Weighted clusters for the spin-1/2 Heisenberg model in a field on a bond-depleted body-centred cubic lattice, J = (0.5, 1, 0.2), h = 0.5

Spins 1/2 sit on an infinite body-centred cubic lattice with 1/3 of its bonds removed. Its 3D cell has three sites (A1, A2, B), and A2(0,0,−1) is A2 shifted by (0,0,−1) cells. Each cell's eight bonds form three symmetry classes:
class 1, J₁ = 0.5: A1–B, A2–B (making three-site paths)
class 2, J₂ = 1: A1–A2(0,0,−1), A1–A2(−1,−1,−1) (making chains)
class 3, J₃ = 0.2: A1–A1(1,0,0), A1–A1(0,1,0), A2–A2(1,0,0), A2–A2(0,1,0) (making sheets)
H = Σ J Sᵢ·Sⱼ − h Σ Sᶻᵢ counts each bond once, with h = 0.5 and ħ = 1. Bound the ground-state energy per site, e.

Bounds are rounded outwards (lower ones down, upper ones up), and the levels in the term-by-term sum down. Unless stated otherwise, gaps and percentages come from the printed numbers.

Let c₁, c₂, c₃ be the means of ⟨S·S⟩ over each class and m(A), m(B) those of ⟨Sᶻ⟩ over each letter's sites. Then e = (1/3)c₁ + (2/3)c₂ + (4/15)c₃ − (1/3)m(A) − (1/6)m(B). Let each bond take the field (5/33)|J| from an A site and 0.5 |J| from a B site. One bond splits by its total Sᶻ, with levels −0.125 ± √(0.25² + (23/264)²), −5/132, 19/66 in class 1; −0.75, 0.25, 13/132, 53/132 in class 2; −0.15, 0.05, 13/660, 53/660 in class 3. Term by term, e ≥ −(2/3) × 0.3898 − (2/3) × 0.75 − (4/3) × 0.15 > −0.9599.

Any state bounds e from above. These repeat a unit along the given cell vectors, perhaps with commuting or disjoint gates on top, so that interval arithmetic can evaluate them on the infinite lattice.
optimized unit | repeated by | e ≤
six unentangled spins | (1,1,0) (1,0,1) (1,−1,0) | −0.3572
six spins with 16 commuting gates exp(−iθSᶻSᶻ), one a bond, in local axes | (1,1,0) (1,0,1) (1,−1,0) | −0.4371
one 12-site cluster | (2,2,0) (1,2,1) (1,−1,0) | −0.4211
one 12-site cluster joined by three 4-site gates | (2,2,0) (1,2,1) (1,−1,0) | −0.4408

For Anderson's cluster bound, spread one cell's total couplings, 1 for c₁, 2 for c₂, 0.8 for c₃, −1 for m(A) and −0.5 for m(B), over the matching terms in a cluster, to make an operator W. Averaged over its symmetry copies, ⟨W⟩ = 3e in the ground state, so e ≥ λ/3 for its lowest eigenvalue λ. The weights can be tuned, and other terms added with weights that cancel over equivalent places, since neither changes that average. These are five of 38 clusters tried with tuned weights, each the best trade-off of bound and simplicity in its size range, except IV, picked as a weaker contrast:
I, A1 with five of its seven neighbours and one further site: A1, A2(−1,−1,−1), A2(0,0,−1), B, A1(1,0,0), A1(0,1,0), A1(1,1,0)
II, A1 with its seven neighbours and one further site: A1, A2(−1,−1,−1), A2(0,0,−1), B, A1(1,0,0), A1(0,1,0), A1(1,1,0), A1(−1,0,0), A1(0,−1,0)
III, A1 with its seven neighbours and four further sites: A1, A2(−1,−1,−1), A2(0,0,−1), B, A1(−1,0,0), A1(0,−1,0), A1(−1,−1,0), A1(1,0,0), A1(0,1,0), A2(−1,0,−1), A2(0,−1,−1), B(−1,−1,−1)
IV, B with its two neighbours and nine further sites: B, A1, A2, A2(0,0,−1), A1(1,1,1), A1(1,1,0), A2(1,1,0), B(1,1,0), A1(1,0,0), A1(0,1,0), A2(1,0,0), A2(0,1,0)
V, A1 with its seven neighbours and six further sites: A1, A2(−1,−1,−1), A2(0,0,−1), B, A1(−1,0,0), A1(0,−1,0), A1(−1,−1,0), A1(1,0,0), A1(0,1,0), A1(1,1,0), A2(−1,0,−1), A2(0,−1,−1), B(−1,−1,−1), B(0,0,−1)

The table has certified lower bounds on e, with the number of free weights in brackets. The gap is from a row's best bound to the best trial state's energy, relative to that energy's magnitude, 0.4408.
cluster | sites | bonds by class | equal weights | tuned weights | added pair terms | added three-site terms | gap | seconds
I | 7 | 1+3+4 | −0.6335 | −0.4987 (7) | −0.4955 (15) | −0.4954 (19) | 12% | 0.9
II | 9 | 1+3+6 | −0.6547 | −0.4918 (9) | −0.4857 (27) | −0.4851 (53) | 10% | 3
III | 12 | 2+7+10 | −0.5726 | −0.4840 (16) | −0.4768 (60) | not run | 8.2% | 12
IV | 12 | 4+4+8 | −0.6103 | −0.5405 (7) | −0.5374 (19) | −0.5370 (30) | 22% | 5
V | 14 | 3+8+12 | −0.5402 | −0.4761 (21) | not run | not run | 8.0% | 18
On V, tuned weights close 64% of the gap from −0.5402. The 9 sites of II beat the 12 of IV by 0.0519.

Number the sites of II from 1 to 9. Each row's terms share its weight evenly.
for | terms | equal weight | mean in a ground state of that W | tuned weight
c₁ | 1–4 | 1 | −0.484 | 1
c₂ | 1–2 | 2/3 | −0.407 | 0.888
c₂ | 1–3 | 2/3 | −0.237 | 0.985
c₂ | 3–7 | 2/3 | −0.641 | 0.127
c₃ | 1–5, 1–6 | 4/15 | −0.203 | 0.483
c₃ | 1–8, 1–9 | 4/15 | −0.190 | 0.384
c₃ | 5–7, 6–7 | 4/15 | −0.212 | −0.067
m(A) | 1 | −0.125 | −0.305 | −0.772
m(A) | 2 | −0.125 | 0.433 | −0.06
m(A) | 3 | −0.125 | 0.233 | −0.1
m(A) | 5, 6 | −0.25 | 0.485 | −0.028
m(A) | 7 | −0.125 | −0.226 | −0.014
m(A) | 8, 9 | −0.25 | 0.498 | −0.026
m(B) | 4 | −0.5 | 0.397 | −0.5
Equal weights let c₂ be −0.641 on 3–7 but −0.237 on the equivalent 1–3. Tuning gives these two terms the weights 0.13 and 0.99, and both means become −0.419 in a mixture of the tuned W's lowest states. For total Sᶻ = −3/2, −1/2, 1/2, 3/2, 5/2, W's lowest levels are −1.4541, −1.4691, −1.4752, −1.4751, −1.4693, and no other sector goes below the least of them. With these rounded weights, interval Cholesky factorization proves W ≥ −1.4752, so e ≥ −0.4918.

That optimum still tells apart operators that the lattice makes equivalent. Added terms equalize the sets (a), (b) and (c) in turn, each the best of up to four tried, using six of the 18 further free weights.
set | added terms | mean just before its turn | weight
(a) | SˣSˣ + SʸSʸ on 1–7 | 0.183 | −0.767
(a) | SˣSˣ + SʸSʸ on 2–3 | 0.217 | 0.672
(a) | SˣSˣ + SʸSʸ on 5–9, 6–8 | 0.296 | 0.095
(b) | Sᶻ₁Sᶻ₇ | 0.043 | −0.551
(b) | Sᶻ₂Sᶻ₃ | 0.060 | 0.507
(b) | Sᶻ₆Sᶻ₈, Sᶻ₅Sᶻ₉ | 0.058 | 0.044
(c) | SˣSˣ + SʸSʸ on 1–5, 1–6 | −0.160 | 0.123
(c) | SˣSˣ + SʸSʸ on 1–8, 1–9 | −0.162 | −0.012
(c) | SˣSˣ + SʸSʸ on 5–7, 6–7 | −0.168 | −0.111
The 14 earlier weights are now 1, 0.992, 0.994, 0.014, 0.482, 0.366, −0.048, −0.79, −0.078, −0.082, −0.021, −0.01, −0.019, −0.5. With this rounding, W ≥ −1.4613, so e ≥ −0.4871, a gain of 0.0047. With unrounded weights, the three steps bring 55%, 42% and 3% of the gain. The table's −0.4857 comes from a separate certificate, with all 27 free weights tuned to seven decimals.

The best lower bound is the table's entry for V with tuned weights, whose certificate isn't printed. So −0.4761 ≤ e ≤ −0.4408, which is 0.0836 to 0.1189 below the unentangled state's −0.3572. Diagonalizing 15 sites with periods (2,−1,0) (1,2,0) (1,0,1) gives an uncertified −0.3827, which the upper bound rules out for the infinite lattice.
uncertified mean | optimum of cluster V | best trial state | difference × coefficient in e
c₁ | −0.2631 | −0.2285 | 0.0115
c₂ | −0.3981 | −0.3854 | 0.0085
c₃ | −0.2237 | −0.1592 | 0.0172
m(A) | 0.0315 | 0.0373 | −0.0019
m(B) | 0.3165 | 0.3168 | −0.0001
The last column adds up to 0.0352, which differs from cluster V's gap of 0.0353 owing to rounding.

Retuning cluster III, without added terms, at other values of h gives these bounds, beside some of its uncertified means:
h | e ≥ | m(A) | m(B)
0.1 | −0.4521 | 0.01 | 0.06
0.3 | −0.4622 | 0.02 | 0.20
0.7 | −0.5135 | 0.05 | 0.39
0.9 | −0.5488 | 0.07 | 0.43
1.3 | −0.6329 | 0.11 | 0.46
Used as a trial state at another h, the original ground state has energy e + (−(2/3)m(A) − (1/3)m(B))(h − 0.5), which can't be below that row's bound. Since e ≤ −0.4408, h = 1.3 gives (2/3)m(A) + (1/3)m(B) ≤ (−0.6329 + 0.4408)/(−0.8) ≤ 0.241 and h = 0.1 gives (2/3)m(A) + (1/3)m(B) ≥ (−0.4521 + 0.4408)/0.4 ≥ −0.029.